Building a superpotential for a harmonic trap with a Gaussian dimple in two dimensions, one function at a time

In the continuum in two dimensions, H = −½∇² + V(r) (ħ = 1, unit mass), with V(r) = r²/2 − e^(−0.5r²). Bound the lowest level E with m = 0 and with |m| = 1 by factorizing H. Errors are relative to the kinetic energy.

Bounds are rounded outwards (lower ones down, upper ones up). Errors come from the printed numbers, unless stated otherwise.

For m = 0 and any φ(r), let A = d/dr − 1/(2r) + φ. On reduced radial functions H = ½A†A + L, where L = V + ½(φ′ + φ/r − φ²), so E ≥ inf L (Barta), as A†A ≥ 0. If the solution of Au = 0 has a finite norm and energy, it gives the upper bound ⟨L⟩. Maximizing inf L is a convex problem. Of 33 candidate terms, each step adds the one that does best and can be rounded and proved in interval arithmetic, with near ties going to the shorter formula. A few of the others, picked by rank, are compared with it, using unrounded and uncertified optima. The tables give each step's bounds, L at a few radii, and the time to round and prove the lower bound. Errors are measured from the middle of the node count's interval.

1. Alone, r/√(4 + r²) leaves an error of 9.6%. Using r/(4 + r²) instead would make it 2.6 times as large, and using r e^(−0.25r²) instead would make it 3.2 times as large. With φ = 2.6r/√(4 + r²), L = 0.5r² + 2.6/√(4 + r²) − 3.38r²/(4 + r²) − 1.3r²/(4 + r²)^(3/2) − e^(−0.5r²) ≥ 0.251, tightest at r ≈ 0.79. Here u = √r exp(−2.6√(4 + r²)).
2. Adding r removes 99% of the error. That gain would be 95% as large with r e^(−0.25r²), under 1% with √(1 + r) and under 1% with a constant. With φ = 1.19r/√(4 + r²) + 0.7153r, L = 0.7153 + 0.244172955r² + 1.19/√(4 + r²) − 0.851207r²/√(4 + r²) − 0.70805r²/(4 + r²) − 0.595r²/(4 + r²)^(3/2) − e^(−0.5r²) ≥ 0.30907, tightest at r ≈ 0.66. Here u = √r exp(−0.35765r² − 1.19√(4 + r²)).
3. Adding r e^(−4r²) removes 33% of the error. That gain would be 90% as large with r/√(0.25 + r²), under 1% with √(1 + r) and under 1% with a constant. With φ = 1.194r/√(4 + r²) + 0.71353r − 0.0012r e^(−4r²), L = 0.71353 + 0.24543746955r² + 1.194/√(4 + r²) − 0.85195482r²/√(4 + r²) − 0.712818r²/(4 + r²) − 0.597r²/(4 + r²)^(3/2) − e^(−0.5r²) − 0.0012e^(−4r²) + 0.005656236r²e^(−4r²) + 0.0014328r²e^(−4r²)/√(4 + r²) − 0.00000072r²e^(−8r²) ≥ 0.30928, tightest at r ≈ 0, 0.73 and 1.6.

A validated node count gives 0.30969941 < E < 0.30969942, with a kinetic energy near 0.613.
step | lower | error | upper | error | L(0.06) | L(0.36) | L(0.74) | L(1.2) | L(2) | time
1 | 0.251 | 9.6% | 0.320 | 1.7% | 0.299 | 0.281 | 0.252 | 0.306 | 0.864 | 20 ms
2 | 0.30907 | 0.10% | 0.3097025 | 0.00050% | 0.31027 | 0.30958 | 0.30912 | 0.30988 | 0.31439 | 50 ms
3 | 0.30928 | 0.068% | 0.3097028 | 0.00055% | 0.30934 | 0.30949 | 0.30929 | 0.30972 | 0.31530 | 0.1 s

Refitting without one term multiplies the final unrounded error by 540 (r/√(4 + r²)), 120 (r) and 1.5 (r e^(−4r²)).

For |m| = 1, L = V + ½(φ′ + 3φ/r − φ²).

1. Alone, r/(25 + r²) leaves an error of 1.7%. Using r e^(−0.04r²) instead would make it 1.2 times as large, and using r e^(−0.2r) instead would make it 4.3 times as large. With φ = 31.4r/(25 + r²), L = 0.5r² + 62.8/(25 + r²) − 524.38r²/(25 + r²)² − e^(−0.5r²) ≥ 1.512, tightest at r ≈ 0 and 1.7. Here u = r^(3/2) (25 + r²)^(−15.7).
2. Adding e^(−r) removes 35% of the error. That gain would be 99% as large with 1/(1 + r). With φ = 31.1r/(25 + r²) + 0.015e^(−r), L = 0.5r² + 62.2/(25 + r²) + 0.0225e^(−r)/r − 0.0075e^(−r) − 514.705r²/(25 + r²)² − 0.4665r e^(−r)/(25 + r²) − 0.0001125e^(−2r) − e^(−0.5r²) ≥ 1.519, tightest at r ≈ 0.61 and 1.5. Here u = r^(3/2) (25 + r²)^(−15.55) exp(0.015e^(−r)).
3. Adding r e^(−0.04r²) removes 62% of the error. That gain would be 44% as large with r. With φ = 103r/(25 + r²) + 0.02e^(−r) − 2.8734r e^(−0.04r²), φ′ = −103(5 + r)(r − 5)/(25 + r²)² − 0.02e^(−r) + 0.114936(2r² − 25)e^(−0.04r²) and L ≥ 1.5273, tightest at r ≈ 0.68 and 1.7.

A validated node count gives 1.5322842 < E < 1.5322843, with a kinetic energy near 1.16.
step | lower | error | upper | error | L(0.3) | L(0.76) | L(1.2) | L(1.7) | L(3) | time
1 | 1.512 | 1.7% | 1.53310 | 0.070% | 1.517 | 1.532 | 1.528 | 1.513 | 2.253 | 10 ms
2 | 1.519 | 1.1% | 1.5335 | 0.10% | 1.540 | 1.521 | 1.523 | 1.523 | 2.309 | 40 ms
3 | 1.5273 | 0.43% | 1.532333 | 0.0042% | 1.5605 | 1.5277 | 1.5317 | 1.5274 | 1.730 | 50 ms

At step 3 the dual optimum (uncertified), the lowest-energy distribution that these terms can't rule out, puts probabilities 0.4843, 0.5154 and 0.0003 at r ≈ 0.7360, 1.685 and 6.070. Its ⟨r⟩ ≈ 1.23 and ⟨V⟩ ≈ 0.374 compare with the true 1.23 and 0.375.

These factorizations alone put the excitation energy between 1.2175 and 1.2231.